Relaxation rate of a facilitated spin chain

In equilibrium the sites of an infinite chain independently hold 0 or 1, with probabilities 1/5 and 4/5. Site i is redrawn at rate 1 if at least one of the sets {i − 1}, {i + 1, i + 2} and {i + 1, i + 3} holds only 1's, and is frozen otherwise. Bound the generator's gap Δ.

All bounds are rounded outwards (lower ones down, upper ones up). The percentage width comes from the printed bounds.

Minus the generator is H = Σhᵢ, where hᵢ = g(1 − average over site i), and the rate g depends on the context, which is written with a dot for that site. A site with 111 on its right is always mobile, so that string can spread to free any site, and only constants are invariant.

On 2 free sites (in parentheses) between fixed ones, the nonzero blocks of H are
0(00,01,10,11)101 (and 7 more with this spectrum): [[4,−4,0,0], [−1,5,0,−4], [0,0,4,−4], [0,−1,−1,2]]/5, characteristic polynomial x(x − 1)(5x² − 10x + 4), eigenvalues 0, (5 − √5)/5, 1, (5 + √5)/5
0(01,10,11)010 (and 2 more with this spectrum): [[4,0,−4], [0,4,−4], [−1,−1,2]]/5, eigenvalues 0, 4/5, 6/5
0(10,11)000 (and 1 more with this spectrum): [[4,−4], [−1,1]]/5, eigenvalues 0, 1
1(00,01,10,11)101 (and 2 more with this spectrum): [[8,−4,−4,0], [−1,5,0,−4], [−1,0,5,−4], [0,−1,−1,2]]/5, eigenvalues 0, 1 (×2), 2

On 3 free sites, the slowest blocks of H are
0(000,001,010,011,100,101,110,111)101 (and 5 more with this spectrum): [[4,−4,0,0,0,0,0,0], [−1,5,0,−4,0,0,0,0], [0,0,8,−4,0,0,−4,0], [0,−1,−1,6,0,0,0,−4], [0,0,0,0,8,−4,−4,0], [0,0,0,0,−1,5,0,−4], [0,0,−1,0,−1,0,6,−4], [0,0,0,−1,0,−1,−1,3]]/5, characteristic polynomial x(x − 1)(625x⁶ − 5000x⁵ + 15975x⁴ − 25940x³ + 22400x² − 9640x + 1584), eigenvalues 0, 0.420, 0.852, 1, 1.14, …
1(000,001,010,011,100,101,110,111)000 (and 1 more with this spectrum): [[4,0,0,0,−4,0,0,0], [0,4,0,0,0,−4,0,0], [0,0,8,−4,0,0,−4,0], [0,0,−1,5,0,0,0,−4], [−1,0,0,0,5,0,−4,0], [0,−1,0,0,0,5,0,−4], [0,0,−1,0,−1,0,6,−4], [0,0,0,−1,0,−1,−1,3]]/5, characteristic polynomial x(x − 1)²(5x² − 10x + 4)(25x³ − 100x² + 115x − 32), eigenvalues 0, 0.409, (5 − √5)/5, 1 (×2), (5 + √5)/5, …

A short certificate, checked exactly, is M = 0.08{h₁,h₂} + 0.25{h₂,h₃} + 0.67{h₃,h₄} + 0.6{h₁,h₃} + 0.4{h₂,h₄} + {h₁,h₄} + ΣᵢΣ_P aᵢ(P) Pᵢ ≥ 0, where h = ΣP, with one projector P for each context:
context | a₁, a₂, a₃, a₄ | 1 − Σa
0·101 | 0.4, −0.05, 0.1, 0.36 | 0.19
0·110 | 0.1, 0.17, 0.3, 0.24 | 0.19
0·111 | 0, 0.17, 0.4, 0.24 | 0.19
1·000 | 0.03, 0.1, 0.4, 0.28 | 0.19
1·001 | 0.02, 0.1, 0.4, 0.29 | 0.19
1·010 | −0.3, 0.15, 0.6, 0.36 | 0.19
1·011 | 0, −0.2, 0.6, 0.41 | 0.19
1·100 | −0.4, 0, 1, 0.21 | 0.19
1·101 | 0.1, −0.1, 0.2, 0.61 | 0.19
1·110 | 0.2, 0.1, 0.25, 0.26 | 0.19
1·111 | 0.05, 0.3, 0.2, 0.26 | 0.19
The anticommutators have total weight 1 at each distance up to 3, as in H², and farther terms commute and have products ≥ 0. So the translates of M add up to at most H² − 0.19H, and Δ ≥ 0.19.

Upper bounds. A test function Σₓe^(ikx)uₓ gives Δ ≤ f/S, its Dirichlet form over its variance, per site. Below, [w] is 1 where the string w occurs and 0 elsewhere. For u = [000000] at k = 0, f sums probability × rate × |change|² over one direction of each move that contributes: 00000(1→0)101 0.00003277 × 1/5 × 1; 00000(1→0)11 64/390625 × 1/5 × 1; 1(1→0)00000 16/78125 × 1/5 × 1. S is the Fourier sum of the covariances at all distances, and both come from unrounded values. The best few distinct bounds from each length of string, with k the best multiple of π/2 or π/3 for each u:
u | mean | covariance at distance 0, 1, … | k | S | f | Δ ≤
[0] | 1/5 | 4/25 | 0 | 4/25 | 2384/15625 | 596/625
[00] | 1/25 | 24/625, 4/625 | 0 | 32/625 | 784/15625 | 49/50
[11] | 16/25 | 144/625, 64/625 | 0 | 272/625 | 7184/15625 | 449/425
[000] | 1/125 | 124/15625, 24/15625, 4/15625 | 0 | 36/3125 | 784/78125 | 196/225
[101] | 16/125 | 0.112, −256/15625, 64/15625 | π | 2384/15625 | 11136/78125 | 696/745
[0000] | 1/625 | 0.00160, 0.000317, 24/390625, 4/390625 | 0 | 928/390625 | 784/390625 | 49/58
[00000] | 1/3125 | 0.000320, 0.0000639, 0.0000127, 2.46×10⁻⁶, … | 0 | 4676/9765625 | 784/1953125 | 140/167
[000000] | 1/15625 | 0.0000640, 0.0000128, 2.56×10⁻⁶, 5.08×10⁻⁷, … | 0 | 0.00009594 | 0.00008028 | 0.837
Optimizing u on 2, 3, 7, 9 sites (2, 4, 64, 256 parameters, 0.4 s) gives Δ ≤ 0.891, 0.734, 0.548, 0.521 at k = 0.

Lower bounds. Let εₘ be the least nonzero level of m consecutive terms with the worst fixed boundary. Terms more than 3 apart commute, so their products are ≥ 0, and ‖h‖ ≤ 1. Squaring the block and adding its translates, as Knabe did, then gives Δ ≥ (mεₘ − 3²)/(m − 3), which no length below makes positive. More flexibly, a semidefinite program makes Σᵢⱼhᵢhⱼ/(m − |i − j|) − γΣhᵢ/m + Y⊗1 − 1⊗Y ≥ 0 on the block, where Y acts on the excited states of m − 1 terms, within each class of strings that they connect. Over all translates Y cancels and only distant products are missing, so H² ≥ γH and Δ ≥ γ.
m | largest matrix | εₘ ≥ | that boundary | unknowns in Y | γ | seconds
4 | 16 | 0.3472 | 1…000 | 401 | 0.224 | 0.2
5 | 32 | 0.3099 | 0…010 | 1817 | 0.228 | 2
6 | 64 | 0.2873 | 0…010 | 7721 | 0.228 | 90
7 | 128 | 0.2732 | 0…010 | – | not run | 0.1
8 | 256 | 0.2638 | 0…010 | – | not run | 0.5

What mattered at m = 5. Each version of that inequality is limited by a worst block state (uncertified), whose products at distance 0, 1, … add up to about the best γ, in units of its energy. With Y = 0 it has 7, 22, 46, 8, 17% of its energy on successive terms (averaged over degenerate states), whereas Y forces equal shares.
version | % of its energy in the leading contexts | products by distance | γ
Y = 0 | 0·110: 49, 0·111: 22, 0·101: 9, 1·010: 8, the rest: 12 | 1.0000, −0.5457, −0.4013, 0.0002, 0.0005 | 0.0537
no products beyond distance 3 | 0·111: 71, 0·110: 16, 0·101: 11, 1·111: 1, the rest: 1 | 1.000, −0.745, −0.008, −0.021 | 0.225
full | 0·111: 71, 0·110: 17, 0·101: 10, 1·111: 1, the rest: 1 | 1.000, −0.747, −0.007, −0.019, 0.001 | 0.228

So 0.228 ≤ Δ ≤ 0.521, a width of 56% of the upper bound.